A moment bootstrap for the spinless t–V model on a two-dimensional net with 8-rings and two sites per cell at n = 1/2

Spinless fermions move on an infinite two-dimensional lattice with sites A and B in each cell. Each cell's bonds, with the far end's cell offset in brackets, are of two types:
  α: A–B
  β: A–A(0,1), B–B(1,1)
Each site has three bonds.

  H = Σ_bonds [−t T_ij + V q_i q_j],

with T_ij = c†_i c_j + h.c. and q_i = n_i − ½. Here t = 1 and V = 1.5. There are n = 1/2 fermions per site, or 1 per cell, and e is the ground-state energy per site. Which families of operators raise the lower bound on e most?

Bounds on e are rounded outwards (lower ones down, upper ones up), and a tiny safety margin can shift even round values. Gaps and percentages come from the rounded bounds.

For any operators O_a, the matrix ⟨O_a† O_b⟩ is positive semidefinite. The expectation values (moments) of a ground state averaged over the symmetries of H, particle–hole included, obey this. So the least energy of all symmetric moments that do, and that have the given density, is a lower bound, which a sum of squares certifies. Sites are named by position, so B10 is site B of cell (1,0). The equation of motion
  [c(A01), H] = −[c(A00) + c(B01) + c(A02)] + 1.5 [q(A00) + q(B01) + q(A02)] c(A01)
suggests which O to try.

Positive density matrices on single bonds, kept throughout, give e ≥ −2.0626. At that optimum the amplitudes g = ⟨c†_i c_j⟩ around a site have Σg² = 3 × 0.500² ≈ 0.750, above Pauli's limit ⟨n⟩(1 − ⟨n⟩) = 0.500 × 0.500 ≈ 0.250. Operators are taken from windows: those of radius 0 to 4, counted in bonds, around the sites A00 B00 A01 B01 hold 4, 10, 22, 42 and 70 sites. Taking as O every c_i and c†_i in the largest window gives −1.3311. With windows of radius 0, 1, 2, 3 and 4 this bound is −1.6806, −1.3970, −1.3548, −1.3380 and −1.3311.

Upper bounds come from trial states. Uncorrelated sites, filled at random, have energy 0. A Hartree–Fock state in a doubled cell (densities that differ by up to 0.61 on equivalent sites) gives e ≤ −0.9559. Separate strips holding 11/12 of the bonds, in matrix-product states of bond dimension 50, give e ≤ −0.9146. A gap is the distance from a lower bound to −0.9559, relative to the energy 0.9559 gained over the uncorrelated sites.

Each round now tries every remaining family and keeps the best. One-site operators fill the window of radius 4, and the others that of radius 3, which has 49 bonds. Here a pair i, j is a bond; l is two bonds from i. Adjoints are included. The 6-site ρ is the density matrix of the sites A00 B00 A01 B01 A11 B11. A ground state also has ⟨[H, O]⟩ = 0, which is tried for number-conserving O of low degree whose equation needs no new moments. Trials above a size limit were skipped. Each entry is the rise of the rounded lower bound, in percent of the distance 0.3752 from −1.3311 to the upper bound, and 0 stands for anything under 0.05.
family | new moments at first | round 1 | round 2
{n_i, c†_i c_j} | 182 | 61.8 | 1.9
c_i c_j | 59 | 0 | 0
q_i c_j | 188 | 83.2 | kept
q_i q_j | 59 | 0 | 0
c†_i c_l | 296 | 0 | 0
c_i c_l | 146 | 0 | 0
q_i c_l | 445 | 0 | not tried
6-site ρ | 130 | 31.1 | 0
⟨[H, O]⟩ = 0 | 0 | no equations | 0
Most of what {n_i, c†_i c_j} offered in round 1 is also supplied by q_i c_j. Most of what 6-site ρ offered in round 1 is also supplied by q_i c_j.

In the ladder each row adds to those above it. The last columns are some uncertified means at one optimum. Sums and limits use their unrounded values.
added | moments | largest matrix | seconds for this solve alone | lower bound | gap | T_ij on α | q_i q_j on α | T_ij on β | q_i q_j on β | Σg² | Pauli's limit
bonds only | 4 | 2 | <0.1 | −2.0626 | 116% | 1.000 | −0.250 | 1.000 | −0.250 | 0.750 | 0.250
c_i | 39 | 70 | 0.1 | −1.3311 | 39% | 0.469 | −0.250 | 0.534 | −0.250 | 0.198 | 0.250
q_i c_j | 227 | 168 | 0.8 | −1.0189 | 6.6% | 0.448 | −0.145 | 0.463 | −0.149 | 0.157 | 0.250
{n_i, c†_i c_j} | 405 | 169 | 2 | −1.0119 | 5.9% | 0.448 | −0.141 | 0.466 | −0.144 | 0.159 | 0.250
all the others at once | 1927 | 374 | 30 | −0.9967 | 4.3% | 0.443 | −0.134 | 0.467 | −0.139 | 0.158 | 0.250

From the bound −1.0119 after round 2, leaving out c_i costs 0.0919; q_i c_j costs 0.0872; {n_i, c†_i c_j} costs 0.0070.

The gap 0.0408 of the best bound splits among the terms of H by the difference of their uncertified means:
term | coefficient per site | mean in the bound | in the best trial state | part of the gap
T_ij on α bonds | −0.5 | 0.4431 | 0.4249 | 0.0091
q_i q_j on α bonds | 0.75 | −0.1337 | −0.1376 | −0.0029
T_ij on β bonds | −1 | 0.4670 | 0.4318 | 0.0352
q_i q_j on β bonds | 1.5 | −0.1386 | −0.1391 | −0.0008
These approximate parts add up to 0.0406.

Result: −0.9967 ≤ e ≤ −0.9559, a gap of 4.3%.